Completing the square for a hindered plane rotor

(a) A plane rotor has H = −d²/dθ² + V with V = 2 cos θ − (1/2) cos 2θ, on 2π-periodic functions and in units of its rotational constant. E₀ is its lowest energy. Bound E₀ from below by factorizing H, and from above by a trial state.
(b) As in (a), with V = 2 cos θ − cos 2θ.
(c) As in (a), with V = 2 cos θ − 4 cos 2θ.

Bounds are rounded outwards (lower ones down, upper ones up). Gaps, and the percentages by which bounds miss, come from the rounded numbers as printed.

(a) The ground state has no node, so work among states even in θ. With c = cos θ ∈ [−1, 1], V = −c² + 2c + 1/2.

For real W(θ), integrating ‖ψ′ + Wψ‖² by parts gives H = A†A + U, with A = d/dθ + W and U = V + W′ − W². As A†A ≥ 0, E₀ ≥ inf U, and a number lies under U if the difference can be written with no negative term.

With W = a sin θ, U = (a² − 1)c² + (a + 2)c + 1/2 − a², and inf U is largest near a = −1.22. For W = −(6/5) sin θ,
  W′ = −6c/5 and W² = 36/25 − 36c²/25
  U = 11c²/25 + 4c/5 − 47/50
  U + 717/550 = 11c²/25 + 4c/5 + 4/11 = (11/25)(c + 10/11)² ≥ 0
so E₀ ≥ −717/550 > −1.3037.

With W = (bc + a) sin θ, U = b²c⁴ + 2abc³ + (a² − b² + 2b − 1)c² + (−2ab + a + 2)c − a² − b + 1/2, and inf U is largest near a = −1.35 and b = −0.114. For W = (−19c/160 − 27/20) sin θ,
  W′ = −19c²/80 − 27c/20 + 19/160 and W² = −361c⁴/25600 − 513c³/1600 − 9259c²/5120 + 513c/1600 + 729/400
  U = 361c⁴/25600 + 513c³/1600 + 2923c²/5120 + 527c/1600 − 963/800
  U + 203/160 = (c + 1)[(178929/665600)(c + 208/423)² + c²(361c/25600 + 25093/665600)] ≥ 0
so E₀ ≥ −203/160 > −1.2688.

Upper bound. The mean energy of any trial state is at least E₀. Take ψ = 1 − c, so that ψ′ = sin θ. Averaging over the normalized measure, ⟨cⁿ⁺²⟩/⟨cⁿ⟩ = (n + 1)/(n + 2) and odd moments vanish, so ⟨c²⟩ = 1/2 and ⟨c⁴⟩ = 3/8. Then
  norm = ⟨c² − 2c + 1⟩ = 1/2 + 1 = 3/2
  kinetic = ⟨−c² + 1⟩ = −1/2 + 1 = 1/2
  potential = ⟨−c⁴ + 4c³ − 9c²/2 + c + 1/2⟩ = −3/8 − 9/4 + 1/2 = −17/8
and E₀ ≤ (1/2 − 17/8)/(3/2) = −13/12 < −1.0833.

A more flexible state does better. Take ψ = 1 − 5c/3 + c², so that ψ′ = (5/3 − 2c) sin θ. With ⟨c⁶⟩ = 5/16 as well,
  norm = ⟨c⁴ − 10c³/3 + 43c²/9 − 10c/3 + 1⟩ = 3/8 + 43/18 + 1 = 271/72
  kinetic = ⟨−4c⁴ + 20c³/3 + 11c²/9 − 20c/3 + 25/9⟩ = −3/2 + 11/18 + 25/9 = 17/9
  potential = ⟨−c⁶ + 16c⁵/3 − 197c⁴/18 + 101c³/9 − 95c²/18 + c/3 + 1/2⟩ = −5/16 − 197/48 − 95/36 + 1/2 = −59/9
and E₀ ≤ (17/9 − 59/9)/(271/72) = −336/271 < −1.2398.

So −1.2688 ≤ E₀ ≤ −1.2398, a gap of 2.3% of the zero-point energy (1.25). Numerically (uncertified) E₀ ≈ −1.25336. On the same scale the lower bounds −1.3037 and −1.2688 miss it by 4.0% and 1.2%, and the upper bounds −1.0833 and −1.2398 by 14% and 1.1%. In the numerical state, and for the last W, ⟨A†A⟩ makes up 13% of E₀ + 203/160 and ⟨U + 203/160⟩ the other 87%.

(b) With c = cos θ ∈ [−1, 1], V = −2c² + 2c + 1.

With W = a sin θ, U = (a² − 2)c² + (a + 2)c + 1 − a², and inf U is largest near a = −1.51. For W = −(38/25) sin θ,
  W′ = −38c/25 and W² = 1444/625 − 1444c²/625
  U = 194c²/625 + 12c/25 − 819/625
  U + 187/125 = 194c²/625 + 12c/25 + 116/625 = (194/625)(c + 75/97)² + 2/60625 ≥ 0
so E₀ ≥ −187/125 = −1.496.

Upper bound. Take ψ = 1 − c, so that ψ′ = sin θ. Averaging over the normalized measure, ⟨cⁿ⁺²⟩/⟨cⁿ⟩ = (n + 1)/(n + 2) and odd moments vanish, so ⟨c²⟩ = 1/2 and ⟨c⁴⟩ = 3/8. Then
  norm = ⟨c² − 2c + 1⟩ = 1/2 + 1 = 3/2
  kinetic = ⟨−c² + 1⟩ = −1/2 + 1 = 1/2
  potential = ⟨−2c⁴ + 6c³ − 5c² + 1⟩ = −3/4 − 5/2 + 1 = −9/4
and E₀ ≤ (1/2 − 9/4)/(3/2) = −7/6 < −1.166.

A more flexible state does better. Take ψ = 1 − 2c + 3c²/2, so that ψ′ = (2 − 3c) sin θ. With ⟨c⁶⟩ = 5/16 as well,
  norm = ⟨9c⁴/4 − 6c³ + 7c² − 4c + 1⟩ = 27/32 + 7/2 + 1 = 171/32
  kinetic = ⟨−9c⁴ + 12c³ + 5c² − 12c + 4⟩ = −27/8 + 5/2 + 4 = 25/8
  potential = ⟨−9c⁶/2 + 33c⁵/2 − 95c⁴/4 + 16c³ − 3c² − 2c + 1⟩ = −45/32 − 285/32 − 3/2 + 1 = −173/16
and E₀ ≤ (25/8 − 173/16)/(171/32) = −82/57 < −1.438.

So −1.496 ≤ E₀ ≤ −1.438, a gap of 3.8% of the zero-point energy (1.53). Numerically (uncertified) E₀ ≈ −1.4747. On the same scale the lower bound misses it by 1.4%, and the upper bounds −1.166 and −1.438 by 20% and 2.4%. In the numerical state, ⟨A†A⟩ makes up 6% of E₀ + 187/125 and ⟨U + 187/125⟩ the other 94%.

(c) With c = cos θ ∈ [−1, 1], V = −8c² + 2c + 4.

With W = ac sin θ, U = a²c⁴ + (−a² + 2a − 8)c² + 2c + 4 − a, and inf U is largest near a = 2.48. For W = (5c/2) sin θ,
  W′ = 5c² − 5/2 and W² = 25c²/4 − 25c⁴/4
  U = 25c⁴/4 − 37c²/4 + 2c + 3/2
  U + 15/4 = 25c⁴/4 − 37c²/4 + 2c + 21/4 = (25/4)(c² − 4/5)² + (c + 1)(3c/4 + 5/4) ≥ 0
so E₀ ≥ −15/4 = −3.75.

With W = (bc + a) sin θ, U = b²c⁴ + 2abc³ + (a² − b² + 2b − 8)c² + (−2ab + a + 2)c − a² − b + 4, and inf U is largest near a = −2.02 and b = 0.668. For W = (3c/4 − 31/16) sin θ,
  W′ = 3c²/2 − 31c/16 − 3/4 and W² = −9c⁴/16 + 93c³/32 − 817c²/256 − 93c/32 + 961/256
  U = 9c⁴/16 − 93c³/32 − 847c²/256 + 95c/32 − 129/256
  U + 27/8 = (c + 11/12)²[(1 − c)(27/8 − 9c/16) + 423/12544] + (361/12544)(c + 37/76)² ≥ 0
so E₀ ≥ −27/8 > −3.38.

Upper bound. Take ψ = 1 − 2c, so that ψ′ = 2 sin θ. Averaging over the normalized measure, ⟨cⁿ⁺²⟩/⟨cⁿ⟩ = (n + 1)/(n + 2) and odd moments vanish, so ⟨c²⟩ = 1/2 and ⟨c⁴⟩ = 3/8. Then
  norm = ⟨4c² − 4c + 1⟩ = 2 + 1 = 3
  kinetic = ⟨−4c² + 4⟩ = −2 + 4 = 2
  potential = ⟨−32c⁴ + 40c³ − 14c + 4⟩ = −12 + 4 = −8
and E₀ ≤ (2 − 8)/3 = −2.

A more flexible state does better. Take ψ = 1 − 7c + 8c², so that ψ′ = (7 − 16c) sin θ. With ⟨c⁶⟩ = 5/16 as well,
  norm = ⟨64c⁴ − 112c³ + 65c² − 14c + 1⟩ = 24 + 65/2 + 1 = 115/2
  kinetic = ⟨−256c⁴ + 224c³ + 207c² − 224c + 49⟩ = −96 + 207/2 + 49 = 113/2
  potential = ⟨−512c⁶ + 1024c⁵ − 488c⁴ − 206c³ + 224c² − 54c + 4⟩ = −160 − 183 + 112 + 4 = −227
and E₀ ≤ (113/2 − 227)/(115/2) = −341/115 < −2.96.

So −3.38 ≤ E₀ ≤ −2.96, a gap of 15% of the zero-point energy (2.75). Numerically (uncertified) E₀ ≈ −3.250. On the same scale the lower bounds −3.75 and −3.38 miss it by 18% and 4.7%, and the upper bounds −2.00 and −2.96 by 45% and 11%. In the numerical state, and for the last W, ⟨A†A⟩ makes up 10% of E₀ + 27/8 and ⟨U + 27/8⟩ the other 90%.